Sharing out the kinetic energy in H₆⁵⁺ as a piece of the body-centred cubic lattice

Nuclei 1–6, each of charge 1, are fixed at (0,1,1), (1,0,0), (2,1,1), (3,2,0), (4,3,1) and (5,2,0), in units of 0.8/√3. An electron in ℝ³, at distances r₁, …, r₆ from them, has H = −½Δ − 1/r₁ − … − 1/r₆ in atomic units. How well do fragments of fewer than 6 nuclei bound its ground energy E from below?

Bounds are rounded outwards (lower ones down, upper ones up). Gaps, and the percentages of them closed, come from the printed bounds.

The point group Ci makes the sites within {1,6}, {2,5} and {3,4} equivalent. The distances are
site | to 1 | to 2 | to 3 | to 4 | to 5 | to 6
1 | 0 | 0.8 | 0.924 | 1.53 | 2.07 | 2.4
2 | 0.8 | 0 | 0.8 | 1.31 | 2.01 | 2.07
3 | 0.924 | 0.8 | 0 | 0.8 | 1.31 | 1.53

If H is an average of Hamiltonians with charges on fewer sites, E is at least the average of their ground energies, since H's ground state is a trial state for each of these fragments. If each fragment's weight is shared among its images under Ci, it's enough to match the total charges 2 on {1,6}, 2 on {2,5} and 2 on {3,4}. Single atoms do best with charge 6 each and the weights 1/3, 1/3 and 1/3, which gives E ≥ −18. For more sites, a search with linear programs picks weights, and charges in steps of 0.5. Beyond pairs it skips some sets of sites, favouring the most spread out. Pairs are certified in spheroidal coordinates, larger fragments by Birman–Schwinger.

With nearest-neighbour pairs:
−½Δ − 3/r₁ − 3/r₂ (sites 0.8 apart) ≥ −9.119, weight 2/3
−½Δ − 3/r₃ − 3/r₄ (sites 0.8 apart) ≥ −9.119, weight 1/3
The charges add up: (2/3)(3) = 2 on {1,6}; (2/3)(3) = 2 on {2,5}; (1/3)(6) = 2 on {3,4}. So E ≥ −(2/3)(9.119) − (1/3)(9.119) ≥ −9.119.

With all pairs:
−½Δ − 3/r₁ − 3/r₄ (sites 1.53 apart) ≥ −6.746, weight 2/3
−½Δ − 3/r₂ − 3/r₅ (sites 2.01 apart) ≥ −6.095, weight 1/3
The charges add up: (2/3)(3) = 2 on {1,6}; (1/3)(6) = 2 on {2,5}; (2/3)(3) = 2 on {3,4}. So E ≥ −(2/3)(6.746) − (1/3)(6.095) ≥ −6.529.

With triples:
−½Δ − 1.5/r₁ − 2/r₃ − 2.5/r₆ (sites 0.924, 2.4, 1.53 apart) ≥ −5.434, weight 1/2
−½Δ − 1.5/r₂ − 2/r₃ − 2.5/r₅ (sites 0.8, 2.01, 1.31 apart) ≥ −5.951, weight 1/2
The charges add up: (1/2)(4) = 2 on {1,6}; (1/2)(4) = 2 on {2,5}; (1/2)(2) + (1/2)(2) = 2 on {3,4}. So E ≥ −(1/2)(5.434) − (1/2)(5.951) ≥ −5.693.

With quadruples:
−½Δ − 1.5/r₁ − 1.5/r₂ − 1.5/r₄ − 1.5/r₅ (sites 0.8, 1.53, 2.07, 1.31, 2.01, 0.8 apart) ≥ −5.261, weight 1/2
−½Δ − 1.5/r₁ − 1.5/r₃ − 1/r₄ − 2/r₆ (sites 0.924, 1.53, 2.4, 0.8, 1.53, 0.924 apart) ≥ −5.374, weight 5/14
−½Δ − 1.5/r₂ − 1/r₃ − 1/r₄ − 1.5/r₅ (sites 0.8, 1.31, 2.01, 0.8, 1.31, 0.8 apart) ≥ −4.506, weight 1/14
−½Δ − 2/r₂ − 1.5/r₃ − 1.5/r₄ − 2/r₅ ≥ −7.196, weight 1/14
The charges add up: (1/2)(1.5) + (5/14)(3.5) = 2 on {1,6}; (1/2)(3) + (1/14)(3) + (1/14)(4) = 2 on {2,5}; (1/2)(1.5) + (5/14)(2.5) + (1/14)(2) + (1/14)(3) = 2 on {3,4}. So E ≥ −(1/2)(5.261) − (5/14)(5.374) − (1/14)(4.506) − (1/14)(7.196) ≥ −5.386.

All 6 nuclei together, with 10 Sturmian shells each, give −5.1780 ≤ E ≤ −5.1722 in 1.6 s. Gaps are measured from −5.1722.
fragments | site sets tried | lower | gap/(−E) | previous gap closed | added time
atoms | 3 | −18 | 248% | – | –
nearest-neighbour pairs | 3 | −9.119 | 76% | 69% | 0.1 s
all pairs | 9 | −6.529 | 26% | 66% | 0.4 s
triples | 8 | −5.693 | 10% | 62% | 12 s
quadruples | 8 | −5.386 | 4.1% | 59% | 23 s

By weight, the chosen pairs are 1.69 apart, against 1.34 over all 15 pairs. Searching again without one pair and its equivalents takes −6.529 to −6.753 for {1,4} and −6.675 for {2,5}. The pair bound lets each fragment choose its own state, with these uncertified moments:
state | ⟨−½Δ⟩ | ⟨1/r⟩ at 1,6 | ⟨1/r⟩ at 2,5 | ⟨1/r⟩ at 3,4
{1,4}, charges 3, 3 | 3.94 | 1.78 | – | 1.78
{2,5}, charges 3, 3 | 4.13 | – | 1.70 | –
all 6 | 1.6 | 0.897 | 1.03 | 1.47
On average they pay 4.00 of kinetic energy for 10.5 of attraction, where the real state pays 1.6 for 6.8.

The nuclei repel by at least 13.13, so the −9.119 from nearest-neighbour pairs, unlike the atoms' bound, puts this geometry above −0.5, the energy of hydrogen and 5 distant bare nuclei.